The O1–C2 spin correlation in pyrylium from density matrices under an energy cap

Pyrylium, C₅H₅O⁺, is the planar ring O–CH–CH–CH–CH–CH, numbered 1 to 6 in that order. The ring atoms lie on a circle in the yz plane, with z pointing from its centre to O1 and numbers increasing from +z towards +y, and outside bonds are radial. Its bonds, and their symmetric copies, are O1–C2 = 1.32, C2–C3 = 1.38, C3–C4 = 1.40 and C–H = 1.09 Å. Ĥ is the Coulomb Hamiltonian of 6 π electrons (36 more are frozen) in 6 orbitals: π₁² π₂² π₃² of Hartree–Fock (RHF) in cc-pVDZ, and the 3 virtual π combinations closest to the STO-3G space. Its rounded integrals define a finite-basis problem, not the continuum one. Energies are in mEh, with totals counted from E(RHF) = −266.866 Eh. The Fock levels are π₁ −881 (66% on O1), π₂ −646 (35% on C4), π₃ −579 (26% each on C2 and C6), π₄ −86 (37% on C4), π₅ 7 (26% each on C3 and C5) and π₆ 197 (27% on C4). Percentages are uncertified weights of orbitals on atoms and, below, of vectors in excitations i → a of the RHF determinant (only the largest are listed).

ψ is the lowest of 95 ¹A₁ states (in C₂v), and A is the O1–C2 spin correlation, the scalar product of the π spins on the two atoms, averaged over its C₂v images. Operators are projected on these states. Atomic orbitals are the valence STO-3G functions, projected on the active orbitals and Löwdin-orthogonalized. Enclose ⟨A⟩ in ψ by semidefinite programs over the 204 elements of the one- and two-electron density matrices, given the electron number N, the spin S and an upper bound U on the energy. Bounds are rounded outwards. Widths are taken from the printed bounds; other table entries, intermediate steps and diagnostics use unrounded values.

On the ¹A₁ states, verified factorizations give A₋ = −0.5 ≤ A ≤ A₊ = 0.25. Every state has ⟨O†O⟩ ≥ 0 for O ~ aa (D), a†a† (Q) and a†a (G), and ⟨O†O + OO†⟩ ≥ 0 for aaa (T1) and a†aa (T2). For O ~ a†a that keep its spin and spatial symmetry, the eigenstate ψ also obeys 7 Brillouin equations ⟨[Ĥ, O]⟩ = 0 (B) and, being the lowest, stability, ⟨[O†, [Ĥ, O]]⟩ ≥ 0 (St). So ⟨A⟩ lies between the extremes of A over all density matrices that pass these tests and have ⟨Ĥ⟩ ≤ U; no gap is needed. With U = −59.83, from full CI, verified dual solutions give these intervals, whose widths are in units of 0.0452, the distance from RHF's −0.1013 to the uncertified true −0.1465:
conditions | largest block | seconds | energy ≥ | ⟨A⟩ | width
D and occupations ≤ 2 | 13 | 0.19 | −1282 | [−1.501, 0.726] | 49
DQ | 13 | 0.19 | −259 | [−0.487, 0.122] | 13
DQG | 20 | 0.52 | −72 | [−0.230, −0.092] | 3.1
DQG + B | 20 | 0.50 | −72 | [−0.217, −0.103] | 2.5
DQG + T1 + T2 | 112 | 6.8 | −60.15 | [−0.159, −0.136] | 0.51
DQG + T1 + T2 + B | 112 | 6.8 | −60.15 | [−0.157, −0.138] | 0.42

B removes 17% of the DQG width. It cannot raise the energy bound, since the relaxed set is closed under orbital rotations. T1 and T2 take the distance from that bound to U from 12.17 to 0.32, for which a square-root law predicts a width of 0.138×√(0.32/12.17) ≈ 0.022; it is 0.023. Keeping occupations between 0 and 2, DQG + B gives [−0.231, −0.070] without D, [−0.249, −0.092] without Q and [−0.471, 0.121] without G.

On states of this N and S, with the squares O†O sorted by O's spin, the DQG certificates read, with rounded multipliers, A + 0.230 ⪰ 0.00305(U − Ĥ) + squares, whose mean in ψ includes 42% from triplet G, 41% from singlet G and 8.8% from singlet D; and −0.092 − A ⪰ 0.00281(U − Ĥ) + squares, whose mean in ψ includes 32% from singlet G, 24% from triplet G and 18% from singlet Q. DQG's extreme one-electron density matrices (uncertified) differ most in:
element | at the minimum | in ψ | at the maximum
π₂–π₄ | 0.143 | 0.044 | −0.064
π₁–π₄ | 0.110 | 0.042 | −0.019
π₂–π₆ | −0.038 | 0.010 | 0.069
π₁–π₆ | 0.062 | 0.010 | −0.026
The minimum has |⟨[Ĥ, O]⟩| = 82 for the rotation of π₁ into π₄, and a violated doublet T2 condition, led by a†(π₄) a(π₆) a(π₃). The maximum has |⟨[Ĥ, O]⟩| = 75 for the rotation of π₁ into π₄, and a violated doublet T2 condition, led by a†(π₃) a(π₂) a(π₄).

Looser caps give these intervals, beside the extremes over genuine states under the same cap:
cap U | all ¹A₁ states (uncertified) | DQG | DQG + B | DQG + B + St
none | – | [−0.613, A₊] | [−0.613, A₊] | [−0.613, A₊]
0 (RHF) | [−0.303, −0.022] | [−0.336, −0.005] | [−0.311, −0.018] | [−0.311, −0.021]
−56.9 (CISD) | [−0.180, −0.115] | [−0.238, −0.085] | [−0.224, −0.096] | [−0.224, −0.096]
−59.83 (full CI) | [−0.1477, −0.1454] | [−0.230, −0.092] | [−0.217, −0.103] | [−0.217, −0.103]

The RHF value, −0.1013, is first excluded by DQG + B, and DQG + T1 + T2 + B proves that correlation in this space lowers ⟨A⟩ by 0.036 to 0.056. ⟨A⟩ is negative, as DQG is the first to prove.